Ising model on the pyrochlore lattice, with J₁, J₂, J₃, J₃′, J₄ and h

The infinite pyrochlore lattice has sites (0,0,0), (1,1,0), (1,0,1), (0,1,1), repeated with periods (2,2,0), (2,0,2) and (0,2,2), with metric R² = x² + y² + z². Each site has a spin σ = ±1, and H = Σ J σᵢσⱼ − Σ h σᵢ, counting each pair once, with couplings labelled by symmetry class.

class | R² | example | pairs per site
1 | 2 | (0,0,0) to (1,1,0) | 3
2 | 6 | (0,0,0) to (2,−1,1) | 6
3 | 8 | (0,0,0) to (−2,2,0), no site at its midpoint | 3
3′ | 8 | (0,0,0) to (2,2,0), a site at its midpoint | 3
4 | 10 | (0,0,0) to (−3,1,0) | 6

Bound the ground-state energy per site, E₀, for (J₁, J₂, J₃, J₃′, J₄, h) = (−12, 2, 3, 2, −1, 6), (−10, 2, −2, 2, 3, 3), (3, 1, 1, 1, −1, 12) and (4, −1, 2, 1, −1, 22).

With spatial averages M = ⟨σ⟩ and C = ⟨σᵢσⱼ⟩, the energy per site is E = 3J₁C₁ + 6J₂C₂ + 3J₃C₃ + 3J₃′C₃′ + 6J₄C₄ − hM. An inequality that holds in every state of a small cluster can be averaged over all the cluster's symmetry images. That makes it a linear constraint on these moments in any configuration, periodic or not. Below, a, b, c, … are the values on a cluster's sites, in order, and brackets give the classes of their pairs. Each step adds a constraint that the last optimum violates, and minimizes E again. The steps were picked from a wider search, with the final certificate known.

For (−12, 2, 3, 2, −1, 6), E = −6M − 36C₁ + 12C₂ + 9C₃ + 6C₃′ − 6C₄. Term by term, E ≥ −75 at the moments (M, C₁, C₂, C₃, C₃′, C₄) = (1, 1, −1, −1, −1, 1).
On the pair a (0,0,0), b (−2,2,0) [in class 3], L₁ = ⟨(1−a)(1−b)⟩ = 1 − 2M + C₃ ≥ 0. It was −2 at the last optimum; now linear programming gives E ≥ −69 at (0, 1, −1, −1, −1, 1).
On the triangle a (−1,−1,0), b (0,0,0), c (1,0,1) [ab, bc in class 1; ac in 2], ⟨(a−b+c)²⟩ = 3 − 4C₁ + 2C₂ ≥ 1, as the sum is odd, so L₂ = 1 − 2C₁ + C₂ ≥ 0. It was −2; now E ≥ −45 at (0, 1, 1, −1, −1, 1).
On (0,0,0), (1,1,0), (2,2,0) [ab, bc in 1; ac in 3′], (a−b+c)² ≥ 1 gives L₃ = 1 − 2C₁ + C₃′ ≥ 0. It was −2; now E ≥ −33 at (0, 1, 1, −1, 1, 1).
On (3,−1,0), (0,0,0), (1,1,0) [bc in 1; ac in 3; ab in 4], (a−b+c)² ≥ 1 gives L₄ = 1 − C₁ + C₃ − C₄ ≥ 0. It was −2; now E ≥ −27 at (1/2, 0, −1, 0, −1, 1).
On (0,0,0), (2,−1,1) [in class 2], L₅ = ⟨(1−a)(1−b)⟩ = 1 − 2M + C₂ ≥ 0. It was −1, but (0, 0, −1, −1, −1, 0) still reaches −27.
On (0,0,0), (−2,2,0), (−2,0,2) [all pairs in class 3], (a+b+c)² ≥ 1 gives L₆ = 1 + 3C₃ ≥ 0. It was −2; now E ≥ −25 at (1/3, 1/3, −1/3, −1/3, −1/3, 1/3).
On the regular tetrahedron a (0,0,0), b (2,2,0), c (2,0,2), d (0,2,2) [bc, bd, cd in 3; ab, ac, ad in 3′], ⟨(a+b+c+d−1)²⟩ = 5 − 8M + 6C₃ + 6C₃′ ≥ 1, so L₇ = 2 − 4M + 3C₃ + 3C₃′ ≥ 0. It was −4/3; now E ≥ −24 at (1/2, 1/2, 0, 0, 0, 1/2).
The certificate is E + 24 = (3/4)L₁ + (45/4)L₂ + (15/4)L₃ + 6L₄ + (3/4)L₅ + (3/4)L₇, in which no term is negative. From above, a search of periodic cells suggests σ = −1 only at (0,0,0), (3,3,0), (3,0,3), (0,3,3), with periods (4,0,0), (0,4,0), (0,0,4) (16-site cell). Per cell 12 of 48, 48 of 96, 24 of 48, 24 of 48 and 24 of 96 pairs are antiparallel, which matches the optimum, so E₀ = −24.
Relative to the ordering energy (a uniformly random configuration’s energy minus this one’s), 24, the gap went 213%, 188%, 88%, 38%, 13%, 13%, 4.2%, 0, and dropping one constraint reopens it to 4.2% (L₁), 79% (L₂), 25% (L₃), 21% (L₄), 1.8% (L₅) or 4.2% (L₇). For general couplings the multipliers are (6J₃ + 30J₄ + 3h − 9J₁ − 36J₂ − 18J₃′)/8 on L₁, (36J₂ + 18J₃ + 42J₄ − 3J₁ − 6J₃′ − 3h)/8 on L₂, (6J₃′ + 3h − 9J₁ − 36J₂ − 18J₃ − 18J₄)/8 on L₃, −6J₄ on L₄, (3J₁ + 12J₂ − 18J₃ + 6J₃′ − 42J₄ + 3h)/8 on L₅ and (3J₁ + 12J₂ + 6J₃ + 6J₃′ + 6J₄ − h)/8 on L₇. Varying J₃ alone, the proof holds for 2 ≤ J₃ ≤ 10/3. Below 2 the structure is beaten by σ = +1 everywhere, with moments (1, 1, 1, 1, 1, 1).

For (−10, 2, −2, 2, 3, 3), E = −3M − 30C₁ + 12C₂ − 6C₃ + 6C₃′ + 18C₄. With L₁ to L₇, E ≥ −42 at (0, 0, −1, 1, −1, −1).
On (3,−1,0), (0,0,0), (2,2,0) [bc in 3′; ab, ac in 4], (a+b+c)² ≥ 1 gives L₈ = 1 + C₃′ + 2C₄ ≥ 0. It was −2; now E ≥ −39 at (1, 1, 1, 1, 1, −1).
On (0,0,0), (−3,1,0) [in class 4], L₉ = ⟨(1−a)(1−b)⟩ = 1 − 2M + C₄ ≥ 0. It was −2; now E ≥ −36 at (0, 1, 1, 1, 1, −1).
On the sites of L₄, (a+b−c)² ≥ 1 gives L₁₀ = 1 − C₁ − C₃ + C₄ ≥ 0. It was −2; now E ≥ −25 at (1/3, 1/3, −1/3, 1/3, −1/3, −1/3).
On a (3,−1,0), b (0,0,0), c (1,1,0), d (2,2,0) [bc, cd in 1; ac in 3; bd in 3′; ab, ad in 4], ⟨(a+b−c+d−1)²⟩ = 5 − 4M − 4C₁ − 2C₃ + 2C₃′ + 4C₄ ≥ 1, so L₁₁ = 2 − 2M − 2C₁ − C₃ + C₃′ + 2C₄ ≥ 0. It was −2/3; now E ≥ −123/5 at (1/5, 1/5, −3/5, 1/5, 1/5, −3/5).
On a (1,1,0), b (2,2,0), c (1,0,1), d (3,2,1), e (2,0,2) [ab, ac, bd, ce in 1; ad, ae, bc, de in 2; be, cd in 3], ⟨(a−b−c+d+e)²⟩ = 5 − 8C₁ + 8C₂ − 4C₃ ≥ 1, so L₁₂ = 1 − 2C₁ + 2C₂ − C₃ ≥ 0. It was −4/5; now E ≥ −171/7 at (1/7, 3/7, −1/7, −1/7, 3/7, −5/7).
On the tetrahedron a (0,1,1), b (0,0,0), c (3,−1,0), d (3,2,1) [ab in 1; bc, cd, da in 4], one of a = b, b ≠ c, c ≠ d, d ≠ a must fail. Their failure rates obey (1 − C₁)/2 + 3(1 + C₄)/2 ≥ 1, or L₁₃ = 2 − C₁ + 3C₄ ≥ 0. It was −4/7; now E ≥ −24 at (0, 1/2, 0, 0, 0, −1/2).
The certificate is E + 24 = 3L₂ + (15/4)L₃ + (3/4)L₈ + (3/2)L₁₁ + (9/2)L₁₂ + (9/2)L₁₃. Take σ = −1 only where x + y − z ≡ 0, 6 mod 8 (8-site cell). Per cell 6 of 24, 24 of 48, 12 of 24, 12 of 24 and 36 of 48 pairs are antiparallel, which matches the optimum, so E₀ = −24.
Relative to the ordering energy, 24, the gap went 75%, 63%, 50%, 4.2%, 2.5%, 1.8%, 0, and dropping one constraint reopens it to 4.2% (L₂), 1.1% (L₈), 3.1% (L₁₁), 2.5% (L₁₂) or 1.8% (L₁₃). Dropping just L₃ costs nothing. The simpler choice of σ = +1 everywhere has moments (1, 1, 1, 1, 1, 1), so the certificate's nonzero terms are L₈ = 4 and L₁₃ = 4, and it lies (3/4)·4 + (9/2)·4 = 21 above the lower bound.

For (3, 1, 1, 1, −1, 12), E = −12M + 9C₁ + 6C₂ + 3C₃ + 3C₃′ − 6C₄. With L₁ to L₁₃, E ≥ −23 at (0, −1, −1, −1/3, −1/3, 1).
On the sites of L₈, (b+c−a)² ≥ 1 gives L₁₄ = 1 + C₃′ − 2C₄ ≥ 0. It was −4/3; now E ≥ −19 at (1/3, −1, −1/3, −1/3, 1/9, 5/9).
On (0,0,0), (1,1,0), (1,0,1) [all pairs in class 1], (a+b+c)² ≥ 1 gives L₁₅ = 1 + 3C₁ ≥ 0. It was −2; now E ≥ −13 at (1/3, −1/3, −1/3, −1/3, 1/9, 5/9).
On a (0,0,0), b (1,1,0), c (2,2,0), d (1,0,1), e (0,1,1), f (2,0,2), g (0,2,2), add these lines, whose means follow the arrows:
  −2(a + b + c + d + e + f + g) → −14M
  ab + ad + ae + bc + bd + be + de + df + eg → 9C₁
  bf + bg + cd + ce + dg + ef → 6C₂
  cf + cg + fg → 3C₃
  ac + af + ag → 3C₃′
Over 2⁷ states the least sum is −5, so L₁₆ = 5 − 14M + 9C₁ + 6C₂ + 3C₃ + 3C₃′ ≥ 0. It was −16/3; now E ≥ −79/7 at (−1/7, −1/3, −1, −1/3, 1, 1).
On (2,2,0), (1,0,1), (3,1,2) [all pairs in class 2], (a+b+c)² ≥ 1 gives L₁₇ = 1 + 3C₂ ≥ 0. It was −2; now E ≥ −75/7 at (1/7, −1/3, −1/3, −1/3, 1, 1).
On (0,0,0), (−3,1,0), (0,1,1) [ac in 1; ab, bc in 4], (a−b+c)² ≥ 1 gives L₁₈ = 1 + C₁ − 2C₄ ≥ 0. It was −4/3; now E ≥ −87/11 at (1/3, 19/99, −1/3, −7/33, 19/99, 59/99).
On a (2,−2,0), b (3,−1,0), c (0,0,0), d (1,1,0), e (2,0,2) [ab, cd in 1; be, de in 2; ac, bd in 3; ae, ce in 3′; ad, bc in 4], ⟨(b+d+e−a−c)²⟩ = 5 − 4C₁ + 4C₂ + 4C₃ − 4C₃′ − 4C₄ ≥ 1, so L₁₉ = 1 − C₁ + C₂ + C₃ − C₃′ − C₄ ≥ 0. It was −52/99; now E ≥ −23/3 at (1/3, 1/9, −1/3, 1/9, 1/9, 5/9).
The certificate is E + 23/3 = (1/13)L₅ + (12/13)L₁₄ + (11/13)L₁₆ + (5/39)L₁₇ + (24/13)L₁₈ + (6/13)L₁₉. Take σ = −1 only where z ≡ 0 mod 3 (12-site cell). Per cell 16 of 36, 48 of 72, 16 of 36, 16 of 36 and 16 of 72 pairs are antiparallel, which matches the optimum, so E₀ = −23/3.
Relative to the ordering energy, 23/3, the gap went 200%, 148%, 70%, 47%, 40%, 3.2%, 0, and dropping one constraint reopens it to 4.9% (L₁₄), 52% (L₁₆), 2.5% (L₁₇), 30% (L₁₈) or 3.2% (L₁₉). Dropping just L₅ costs nothing. As C₄ = 5/9 − (7/39)L₅ − (2/13)L₁₄ + (1/39)L₁₆ + (4/117)L₁₇ − (4/13)L₁₈ − (1/13)L₁₉, any configuration within ε of E₀ has 5/9 − (7/3)ε ≤ C₄ ≤ 5/9 + (4/15)ε.

For (4, −1, 2, 1, −1, 22), E = −22M + 12C₁ − 6C₂ + 6C₃ + 3C₃′ − 6C₄. With L₁ to L₁₉, E ≥ −317/13 at (9/13, −3/13, 1, 5/13, −5/39, 5/13).
On (0,0,0), (1,1,0) [in class 1], L₂₀ = ⟨(1−a)(1−b)⟩ = 1 − 2M + C₁ ≥ 0. It was −8/13; now E ≥ −21 at (1/3, −1/3, 1, −1/3, 1/9, 1/3).
On the regular tetrahedron a (0,0,0), b (1,1,0), c (1,0,1), d (0,1,1) [all pairs in class 1], ⟨(a+b+c+d−1)²⟩ = 5 − 8M + 12C₁ ≥ 1, so L₂₁ = 1 − 2M + 3C₁ ≥ 0. It was −2/3; now E ≥ −20 at (1/2, 0, 1, 0, 0, 1/2).
On a (2,0,−2), b (2,−2,0), c (3,−1,0), d (0,0,0), e (4,0,0), f (1,1,0), g (2,2,0), k (2,−1,1), l (1,0,1), m (2,0,2), add:
  −(c + f) − 2(a + b + d + e + g) − 4m → −16M
  bc + ce + ck + df + fg + fl + km + lm → 8C₁
  −(bl + cl + cm + dk + fk + fm) → −6C₂
  ab + ad + em + gm → 4C₃
  ae + ag + be + bm + dg + dm → 6C₃′
  −(ak + al + bf + cd + cg + ef + el + gk) → −8C₄
Over 2¹⁰ states the least sum is −12, so L₂₂ = 6 − 8M + 4C₁ − 3C₂ + 2C₃ + 3C₃′ − 4C₄ ≥ 0. It was −3; now E ≥ −17 at (1/2, 0, 1, 0, 1, 1/2).
On the tetrahedron a (0,0,0), b (2,2,0), c (1,0,1), d (0,1,1) [ac, ad, cd in 1; bc, bd in 2; ab in 3′], ⟨(a−b+c+d−1)²⟩ = 5 − 4M + 6C₁ − 4C₂ − 2C₃′ ≥ 1, so L₂₃ = 2 − 2M + 3C₁ − 2C₂ − C₃′ ≥ 0. It was −2; now E ≥ −15 at (1/2, 0, 1/3, 0, 1/3, 1/2).
On a (0,−1,−1), b (3,0,−1), c (2,1,−1), d (1,2,−1), e (3,−1,0), f (0,0,0), g (1,1,0), k (2,2,0), l (2,−1,1), m (1,0,1), o (0,1,1), p (3,2,1), r (1,−1,2), s (2,0,2), t (3,1,2), u (0,2,2), add:
  a + b + e + p + t + u − (f + o) − 2(c + d + g + k + l + m + r + s) → −12M
  2(dg + mr) + af + be + cd + cg + dk + gk + lm + lr + ms + ou + pt + rs → 16C₁
  −(ag + am + bk + cp + es + gu + lt + mu) → −8C₂
  cl + ks → 2C₃
  co + fk + fs + lo → 4C₃′
  −(ab + ad + ae + ar + bf + bs + ct + du + ef + ek + lp + op + ot + pu + ru + tu) → −16C₄
Over 2¹⁶ states the least sum is −14, so L₂₄ = 7 − 6M + 8C₁ − 4C₂ + C₃ + 2C₃′ − 8C₄ ≥ 0. It was −2/3; now E ≥ −149/10 at (1/2, 0, 2/5, 0, 1/5, 7/20).
The certificate is E + 149/10 = (69/20)L₁ + (9/20)L₂₀ + (19/20)L₂₁ + (6/5)L₂₂ + (9/10)L₂₃ + (3/20)L₂₄. Take σ = −1 only at (0,0,0), (3,3,0), (5,0,1), (3,1,2), (1,2,3), (0,1,5), with periods (4,2,−2), (4,−2,2), (2,4,2) (24-site cell). Per cell 36 of 72, 44 of 144, 36 of 72, 28 of 72 and 48 of 144 pairs are antiparallel, and the moments are (1/2, 0, 7/18, 0, 2/9, 1/3), so −149/10 ≤ E₀ ≤ −44/3. The gap, (6/5)·(1/6) + (3/20)·(2/9) = 7/30, comes from L₂₂ = 1/6 and L₂₄ = 2/9. The search did not close it.
Relative to the ordering energy, 44/3, the gap went 66%, 43%, 36%, 16%, 2.3%, 1.6%, and dropping one constraint widens it to 11% (L₁), 2.3% (L₂₀), 2.8% (L₂₁), 8.5% (L₂₂), 11% (L₂₃) or 2.3% (L₂₄). The simpler choice of σ = −1 only at (0,0,0), (3,0,3), (0,3,3), (1,1,4), with periods (0,4,0), (4,2,2), (−2,2,4) (20-site cell) has moments (3/5, 1/5, 7/15, 1/5, 1/5, 2/5), so the certificate's nonzero terms are L₂₁ = 2/5, L₂₃ = 4/15 and L₂₄ = 8/15, and it lies (19/20)·(2/5) + (9/10)·(4/15) + (3/20)·(8/15) = 7/10 above the lower bound.

The searches whose results were kept took 1 s.